Bounds on the spin states of a linear bridge between two e_g¹ ions

The cluster has five orbitals and four electrons, with model parameters in eV:
- ions A and B: orbitals z² and x²−y² at ε = −0.6; U = 5, J = 0.8
- ligand L: orbital z at ε = −4; U = 4
Each atom has Σ εᵢnᵢ + U Σ nᵢ↑nᵢ↓, plus Kanamori's (U − 5J/2)nᵢnⱼ − 2J Sᵢ·Sⱼ + J(c†ᵢ↑c†ᵢ↓cⱼ↓cⱼ↑ + h.c.) for each pair of its orbitals. The hopping −t Σσ (c†ᵢσ cⱼσ + h.c.) has t = 1 for A(z²)–L(z) and B(z²)–L(z).

E(S) is this finite model's lowest energy with total spin S, measured from −5.2 eV, the rounded minimum without hopping. Which spin is lowest, and how much of the Hilbert space does a proof need?

Bounds are rounded outwards (lower ones down, upper ones up, after a tiny safety margin that can shift even round values). Unless stated otherwise, differences and percentages come from the printed numbers, and those marked ≤ are rounded up.

Write n(s) for an atom with n electrons and spin s. The atomic multiplets used below are
- A and B: 1(1/2) at −0.6; 2(1) at 1.4; 2(0) at 3; 3(1/2) at 9.2
- L: 0(0) at 0; 1(1/2) at −4; 2(0) at −4

Sort the states of spin S into classes by the multiplet on each atom, merging classes that differ by a symmetry of the bond pattern. If a state's parts have lengths xₖ, then ⟨H⟩ ≥ Σ fₖxₖ² − 2Σ τₖₗxₖxₗ, where fₖ is class k's atomic energy and τₖₗ, for l < k, is the norm of the hopping between two classes. So this comparison matrix's lowest eigenvalue bounds E(S) from below. H also conserves the parity of the electron count in each of {A(z²), L(z), B(z²)}, A(x²−y²) and B(x²−y²), so each parity sector can have its own matrix, and E(S) is at least the least of their bounds. Numerically a lowest state lies in (even, odd, odd) for S = 0 and 1. There the matrix has six classes for S = 0 and six classes for S = 1.

class | A L B | f | τ to earlier rows, S = 0 | τ to earlier rows, S = 1 | x² at the bound, S = 0 | true weight
1 | 1(1/2) 2(0) 1(1/2) | 0 | – | – | 0.707 | 0.707
2 | 2(1) 1(1/2) 1(1/2) | 2 | 1.73 to 1 | 1.73 to 1 | 0.250 | 0.250
3 | 2(0) 1(1/2) 1(1/2) | 3.6 | 1.00 to 1 | 1.00 to 1 | 0.035 | 0.035
4 | 2(1) 0(0) 2(1) | 8 | 1.41 to 2 | 1.41 to 2 | 0.006 | 0.006
5 | 2(1) 0(0) 2(0) | 9.6 | no such state | 1.00 to 2, 1.00 to 3 | – | –
6 | 2(0) 0(0) 2(0) | 11.2 | 1.41 to 3 | no such state | 0.0004 | 0.0004
7 | 3(1/2) 0(0) 1(1/2) | 13.8 | 1.22 to 2, 0.707 to 3 | 1.22 to 2, 0.707 to 3 | 0.002 | 0.002

With their entries unrounded, the matrices' lowest eigenvalues are at least −1.25150 and −1.28999. Next, keep all states below a cut in f. Alone they give an upper bound. Keeping their coupling to the rest, whose own block is replaced by floors from its comparison matrix, gives a lower bound. For S = 0 the cuts keep 4, 8, 26, 27 and 48 of 50 states. The last row is a verified diagonalization, and the others took 0.2 s in all.

method | E(0) | E(1)
classes by charge alone | ≥ −1.5303 | ≥ −1.5406
classes by multiplet | ≥ −1.4001 | ≥ −1.5728
classes by multiplet and parity | ≥ −1.2515 | ≥ −1.2900
cut at 1 eV | [−1.252, 0.001] | [−1.290, 0.001]
cut at 3 eV | [−1.252, −0.999] | [−1.251, −0.999]
cut at 6 eV | [−1.2515, −1.1595] | [−1.2489, −1.1595]
cut at 10 eV | [−1.2515, −1.2102] | [−1.2489, −1.2128]
cut at 16 eV | [−1.2515, −1.2514] | [−1.2489, −1.2488]
all states | [−1.25150, −1.25149] | [−1.24886, −1.24885]

For S = 0 the multiplet bound in the sector shown is tight to 10⁻⁶ eV before rounding. Finer classes needn't help: for S = 1, splitting the charge classes by multiplet lowers the bound. The ground state is a singlet, as the same diagonalization puts the spins not shown at or above 1.683 eV, and the triplet is 2.63 to 2.65 meV higher. Given its upper bound, the rows down to the cut at 3 eV already exclude the other spin shown. Comparing the bounds by multiplet and parity with each other would wrongly favour S = 1.

With every hopping scaled, the bound by multiplet and parity and a numerical eigenvector give these brackets.

factor | E(0) | E(1) | width/|E(0)|
0.25 | [−0.10697, −0.10696] | [−0.10739, −0.10692] | ≤0.01%
0.5 | [−0.39041, −0.39040] | [−0.3954, −0.3899] | ≤0.01%
1.5 | [−2.30339, −2.30338] | [−2.406, −2.298] | ≤0.01%
2 | [−3.45284, −3.45283] | [−3.640, −3.445] | ≤0.01%